Casimir bounds for a Heisenberg magnet on the infinite edge-decorated cubic lattice

Site i has spin sᵢ and spin vector Sᵢ (ħ = 1), for which its name also stands. Letters name the sites of a cell, subscripts give the cell's coordinates, and H is the sum of h over all translations. Enclose the ground-state energy per cell, e₀, for
  (a) h = a₀₀₀·b₀₀₀ + a₀₀₀·c₀₀₀ + a₀₀₀·d₀₀₀ + a₁₀₀·b₀₀₀ + a₀₁₀·c₀₀₀ + a₀₀₁·d₀₀₀, with spin 1 on site a; 1/2 on sites b, c and d
  (b) h = 2a₀₀₀·b₀₀₀ + 2a₀₀₀·c₀₀₀ + 2a₀₀₀·d₀₀₀ + 3a₁₀₀·b₀₀₀ + 3a₀₁₀·c₀₀₀ + 3a₀₀₁·d₀₀₀, with all spins 1
  (c) h = a₀₀₀·b₀₀₀ + a₀₀₀·c₀₀₀ + a₀₀₀·d₀₀₀ + a₁₀₀·b₀₀₀ + a₀₁₀·c₀₀₀ + a₀₀₁·d₀₀₀, with all spins 1

Bounds are rounded outwards (lower ones down, upper ones up). Percentages come from the rounded numbers as printed.

(a) Giving each term its own lowest eigenvalue, e₀ ≥ −6. Larger blocks can do better, and the addition of angular momenta solves some of them. Translates of a term count as the same term.

If the spins of two groups of sites add up to p ≥ q, the scalar product of their spin vectors is at least −q(p + 1). Allowing stars (a site with some of its neighbours), write h as the sum of the left sides in
  a₁₁₁·(d₁₁₀ + c₁₀₁ + b₀₁₁ + b₁₁₁ + c₁₁₁ + d₁₁₁) ≥ −1·4 = −4
So e₀ ≥ −4.

For an upper bound, take the state, repeated under the translations (x, y, z) with x + y even, with
  d₁₀₁ + b₀₀₂ + b₁₀₂ + c₁₀₂ (spin 2) and a₁₀₂ coupled to spin 1 up, with scalar product −3 and ⟨d₁₀₁ᶻ⟩ = ⟨b₀₀₂ᶻ⟩ = ⟨b₁₀₂ᶻ⟩ = ⟨c₁₀₂ᶻ⟩ = 3/8, ⟨a₁₀₂ᶻ⟩ = −1/2
  a₀₀₀ᶻ = −1, c₀₀₀ᶻ = d₀₀₀ᶻ = 1/2
In a group of sites at its largest spin p, Sᵢ acts as sᵢ/p times the group's spin, and an inner bond gives sᵢsⱼ. The moments follow from a rule: if spins p and q are coupled to total spin S with Sᶻ = S, the first has the mean z component [S(S+1) + p(p+1) − q(q+1)]/(2S + 2). A bond between separate factors of the state gives ⟨Sᵢᶻ⟩⟨Sⱼᶻ⟩. Two cells give e₀ ≤ [(−1)·(3/8) + (−1)·(1/2) + (−1)·(1/2) − 3/4 + (1/2)·(−1/2) + (1/2)·(−1) − 3/4 − 3/4 + (−1/2)·(3/8) + (3/8)·(−1) + (3/8)·(−1) − 3/4]/2 = −97/32 ≤ −3.0312.

Hence −4 ≤ e₀ ≤ −3.0312, a gap of 32% of the trial energy's depth below the spectrum's mean (at 0).

(b) Term by term, e₀ ≥ −30.

Allowing stars, write h as the sum of the left sides in
  a₁₁₁·(d₁₁₀ + c₁₀₁ + b₀₁₁) ≥ −4
  2a₁₁₁·(d₁₁₀ + c₁₀₁ + b₀₁₁ + b₁₁₁ + c₁₁₁ + d₁₁₁) ≥ −2·1·7 = −14
The shared terms add up: 1 + 2 = 3 for a₀₀₁·d₀₀₀, a₀₁₀·c₀₀₀, a₁₀₀·b₀₀₀. So e₀ ≥ −18.

For an upper bound, take the state, repeated in every cell, with
  d₁₁₀ + c₁₀₁ + b₀₁₁ (spin 3) and a₁₁₁ coupled to spin 2 up, with scalar product −4 and ⟨d₁₁₀ᶻ⟩ = ⟨c₁₀₁ᶻ⟩ = ⟨b₀₁₁ᶻ⟩ = 8/9, ⟨a₁₁₁ᶻ⟩ = −2/3
This gives ⟨h⟩ = 2·(−2/3)·(8/9) + 2·(−2/3)·(8/9) + 2·(−2/3)·(8/9) + 3·(−4/3) + 3·(−4/3) + 3·(−4/3) = −140/9 ≤ −15.5555.

Hence −18 ≤ e₀ ≤ −15.5555, a gap of 16% of the trial energy's depth below the spectrum's mean (at 0).

(c) Term by term, e₀ ≥ −12.

Allowing stars, write h as the sum of the left sides in
  a₁₁₁·(d₁₁₀ + c₁₀₁ + b₀₁₁ + b₁₁₁ + c₁₁₁ + d₁₁₁) ≥ −1·7 = −7
So e₀ ≥ −7.

For an upper bound, take the state, repeated under the translations (x, y, z) with x + y even, with
  d₁₂₀ + c₁₁₁ + b₀₂₁ + b₁₂₁ (spin 4) and a₁₂₁ coupled to spin 3 down, with scalar product −5 and ⟨d₁₂₀ᶻ⟩ = ⟨c₁₁₁ᶻ⟩ = ⟨b₀₂₁ᶻ⟩ = ⟨b₁₂₁ᶻ⟩ = −15/16, ⟨a₁₂₁ᶻ⟩ = 3/4
  a₀₀₀ᶻ = 1, c₁₀₀ᶻ = d₀₀₁ᶻ = −1
Two cells give e₀ ≤ [−15/16 − 15/16 − 1 − 5/4 − 5/4 − 1 − 5/4 + (3/4)·(−1) + (3/4)·(−15/16) − 15/16 − 1 − 5/4]/2 = −785/128 ≤ −6.1328.

Hence −7 ≤ e₀ ≤ −6.1328, a gap of 14% of the trial energy's depth below the spectrum's mean (at 0).